3-state Potts model on the kagome lattice, with J₁, J₂ and J₃

The infinite kagome lattice consists of the integer points (x, y) with x and y not both even, with metric R² = x² + xy + y². Each site has one of 3 colours s, and H = Σ J δ(sᵢ, sⱼ), counting each pair once, with couplings labelled by symmetry class.

class | R² | example | pairs per site
1 | 1 | (1,0) to (0,1) | 2
2 | 3 | (−1,0) to (0,1) | 2
3 | 4 | (0,1) to (2,1), a site at its midpoint | 2

Bound the ground-state energy per site, E₀, for (J₁, J₂, J₃) = (2, 2, 1) and (2, 1, 2).

With spatial averages P = ⟨δ(sᵢ, sⱼ)⟩, the energy per site is E = 2J₁P₁ + 2J₂P₂ + 2J₃P₃. An inequality that holds in every state of a small cluster can be averaged over all the cluster's symmetry images. That makes it a linear constraint on these moments in any configuration, periodic or not. Below, a, b, c, … are the values on a cluster's sites, in order, and brackets give the classes of their pairs. Each step adds a constraint that the last optimum violates, and minimizes E again. The steps were picked from a wider search, with the final certificate known.

For (2, 2, 1), E = 4P₁ + 4P₂ + 2P₃. Term by term, E ≥ 0 at the moments (P₁, P₂, P₃) = (0, 0, 0).
On the rectangle a (1,0), b (0,1), c (2,1), d (1,2) [ab, cd in class 1; ac, bd in 2; ad, bc in 3], unit weights give ⟨Σ N²⟩ = 4 + 4P₁ + 4P₂ + 4P₃ ≥ 4+1+1, or L₁ = −1 + 2P₁ + 2P₂ + 2P₃ ≥ 0. Here N is the total weight of the sites of one colour, and 3 integers with a given sum have the least Σ N² when as equal as possible. It was −1 at the last optimum; now linear programming gives E ≥ 1 at (0, 0, 1/2).
On the 4-site cluster a (1,0), b (0,1), c (1,1), d (2,1) [ab, ac, bc, cd in 1; ad in 2; bd in 3], unit weights give ⟨Σ N²⟩ = 4 + 8P₁ + 2P₂ + 2P₃ ≥ 4+1+1, or L₂ = −1 + 4P₁ + P₂ + P₃ ≥ 0. It was −1/2; now E ≥ 4/3 at (1/6, 0, 1/3).
On a (1,0), b (0,1), c (1,1), d (2,1), e (1,2) [ab, ac, bc, cd, ce, de in 1; ad, be in 2; ae, bd in 3], unit weights give ⟨Σ N²⟩ = 5 + 12P₁ + 4P₂ + 4P₃ ≥ 4+4+1, or L₃ = −1 + 3P₁ + P₂ + P₃ ≥ 0. It was −1/6; now E ≥ 3/2 at (1/4, 0, 1/4).
The certificate is E − 3/2 = (1/2)L₁ + L₃ + 2P₂, in which no term is negative. From above, a search of periodic cells suggests colour 1 at (4,−5), (1,−4), (1,−3), (4,−3), (1,−2), (3,−2), (−2,−1), (1,0), (3,0), (−2,1), (0,1), (3,1), (−2,3), (0,3), (1,3), (3,3), (4,3), (−2,5), (1,5), (4,5), (1,6), (3,6), (1,8), (0,9); colour 2 at (2,−5), (−1,−3), (0,−3), (2,−3), (3,−3), (5,−3), (0,−1), (3,−1), (5,−1), (−1,0), (5,0), (1,1), (3,2), (5,2), (−1,3), (2,3), (5,3), (−1,4), (1,4), (3,5), (−1,6), (5,6), (−1,7), (1,7); otherwise colour 3, with periods (8,0), (−6,12) (72-site cell). Per cell 32 of 144, 0 of 144 and 52 of 144 pairs are alike, and the moments are (2/9, 0, 13/36), so 3/2 ≤ E₀ ≤ 29/18. The gap, (1/2)·(1/6) + 1/36 = 1/9, comes from L₁ = 1/6 and L₃ = 1/36. The search did not close it.
Relative to the ordering energy (a uniformly random configuration’s energy minus this one’s), 10/3 − 29/18 = 31/18, the gap went 94%, 35%, 16%, 6.5%, and dropping one constraint widens it to 16% (L₁) or 16% (L₃). The simpler choice of colour 1 at (3,−2), (5,−2), (−1,−1), (1,0), (3,0), (0,1), (3,1), (5,1), (−2,3), (0,3), (1,3), (3,3), (5,3), (−2,5), (1,5), (3,5); colour 2 at (0,−1), (2,−1), (5,−1), (−1,0), (5,0), (2,1), (−1,2), (5,2), (−1,3), (2,3), (4,3), (−1,5), (0,5), (2,5), (4,5), (5,5); otherwise colour 3, with periods (8,0), (0,8) (48-site 4×4 cell) has moments (3/16, 0, 7/16), so the certificate's nonzero term is L₁ = 1/4, and it lies (1/2)·(1/4) = 1/8 above the lower bound.

For (2, 1, 2), E = 4P₁ + 2P₂ + 4P₃. With L₁ to L₃, E ≥ 3/2 at (1/4, 1/4, 0).
The certificate is E − 3/2 = (1/2)L₁ + L₃ + 2P₃. Take colour 1 at (1,0), (3,0), (3,1), (1,3); colour 2 at (0,1), (1,2), (3,2), (0,3); otherwise colour 3, with periods (4,0), (0,4) (12-site 2×2 cell). Per cell 6 of 24, 6 of 24 and 0 of 24 pairs are alike, which matches the optimum, so E₀ = 3/2.
Relative to the ordering energy, 10/3 − 3/2 = 11/6, dropping one constraint reopens the gap to 9.1% (L₁) or 9.1% (L₃). For general couplings the multipliers are (3J₂ − J₁)/2 on L₁, J₁ − J₂ on L₃ and 2J₃ − 2J₂ on P₃. Varying J₃ alone, the proof holds for J₃ ≥ 1. Below 1 the structure is beaten by colour 1 where 3x + y ≡ 0, 3, 4 mod 8; colour 2 for 1, 2, 6; otherwise colour 3 (12-site cell), with moments (1/4, 1/6, 1/12).

The searches whose results were kept took 1 s.